7 repelling beads joined by 10 springs

Classical beads a to g move in three dimensions. Each of the springs ab, af, bc, be, bf, cd, ce, de, dg, ef has the energy r²/2, and each of the 21 pairs of beads adds 1/r, r being their distance. Springs can cross. Enclose the lowest energy E₀.

Bounds are rounded outwards (lower ones down, upper ones up), the best c down, and energies in other dimensions up. Gaps come from the printed bounds.

For any w > 0, 1/r ≥ m(w) − wr²/2 with m = (3/2)w^(1/3), and equality at w = 1/r³. Giving each pair a weight w leaves Σ m(w) plus a quadratic form in the positions, with the matrix Ω = L − L(w), where L is the springs' graph Laplacian and L(w) that of the weights. So Ω ⪰ 0 proves E₀ ≥ Σ m(w).

Equal weights. The degrees are 2, 4, 3, 3, 4, 3, 1, and det(λ − L) = λ(λ − 5)(λ⁵ − 15λ⁴ + 83λ³ − 207λ² + 223λ − 77). Its lowest nonzero root, 0.6338, must cover the eigenvalue 7w of L(w), so w = 0.09054 (rounded down) and E₀ ≥ 14.14.

Paths. There are 10, 7, 3, 1 pairs at graph distances D = 1, 2, 3, 4. Try w = c/D³. By Cauchy–Schwarz a pair's r² is at most D times the sum of r² along a shortest path, so it loads each spring there by c/D², shared equally among such paths. The eight heaviest loads, divided by c, are
de: 1 + (5/2)/4 + (13/6)/9 + (2/3)/16 = 1.9074
dg: 1 + 2/4 + 2/9 + 1/16 = 1.7847
ef: 1 + 2/4 + (4/3)/9 + (1/3)/16 = 1.669
bc: 1 + 2/4 + (5/6)/9 + (1/3)/16 = 1.6134
ab: 1 + (3/2)/4 + (2/3)/9 + (2/3)/16 = 1.4907
cd: 1 + (3/2)/4 + (5/6)/9 + (1/3)/16 = 1.4884
be: 1 + 1/4 + (5/6)/9 + (1/3)/16 = 1.3634
af: 1 + (1/2)/4 + (1/3)/9 + (1/3)/16 = 1.1829
Loads up to 1 keep Ω ⪰ 0, so c ≈ 0.5243. The unrounded c gives m ≈ 1.2095, 0.6048, 0.4032, 0.3024 and E₀ ≥ 17.84. Testing Ω directly allows c = 0.6055, for 18.71.

Free weights. E is convex in the Gram matrix of the beads, so its minimum in 6 dimensions is easy to find, and its unrounded distances give the best w, here rounded down.
pairs | D | r | w | m
ab | 1 | 1.168 | 0.628 | 1.2845
af | 1 | 1.057 | 0.847 | 1.4192
bc | 1 | 1.224 | 0.545 | 1.2252
be | 1 | 1.074 | 0.807 | 1.3965
bf | 1 | 0.987 | 1.03 | 1.5149
cd | 1 | 1.145 | 0.666 | 1.3099
ce | 1 | 0.974 | 1.08 | 1.5390
de | 1 | 1.297 | 0.458 | 1.1562
dg | 1 | 1.221 | 0.548 | 1.2275
ef | 1 | 1.237 | 0.528 | 1.2124
ac | 2 | 2.391 | 0.0731 | 0.6272
ae | 2 | 2.045 | 0.116 | 0.7315
bd | 2 | 2.166 | 0.0984 | 0.6925
cf | 2 | 1.948 | 0.135 | 0.7695
cg | 2 | 2.297 | 0.0824 | 0.6527
df | 2 | 2.534 | 0.0614 | 0.5918
eg | 2 | 2.485 | 0.0651 | 0.6034
ad | 3 | 3.279 | 0.0283 | 0.4571
bg | 3 | 3.386 | 0.0257 | 0.4427
fg | 3 | 3.707 | 0.0196 | 0.4044
ag | 4 | 4.497 | 0.0109 | 0.3326
Ω has the diagonal 0.297, 0.866, 0.419, 1.14, 0.946, 0.379, 0.248, and exact elimination finds only the positive pivots 0.297, 0.399, 0.07, 0.406, 0.249, 0.001. So E₀ ≥ 19.590. Weights of 14 digits (<0.01 s) give 19.603924, and with the best of 150 descents in 3D,
19.603924 ≤ E₀ ≤ 19.603925.

Relative to the upper bound, the gap is 28% with equal weights, 9.0% with paths, 4.6% with the best c and under 0.0001% with free weights. The relaxed optimum spans 2 dimensions (numerically), with Σx² = 14.1, 0.975 along its principal axes. In a ground state the form ½ Σ Ω_ij x_i·x_j of the 14-digit weights can't exceed their gap, 1×10⁻⁶. Past its lowest 3, the eigenvalues of that Ω exceed 0.24, so the squared distances from a plane sum to at most 9×10⁻⁶. In 1D the best found is 20.587.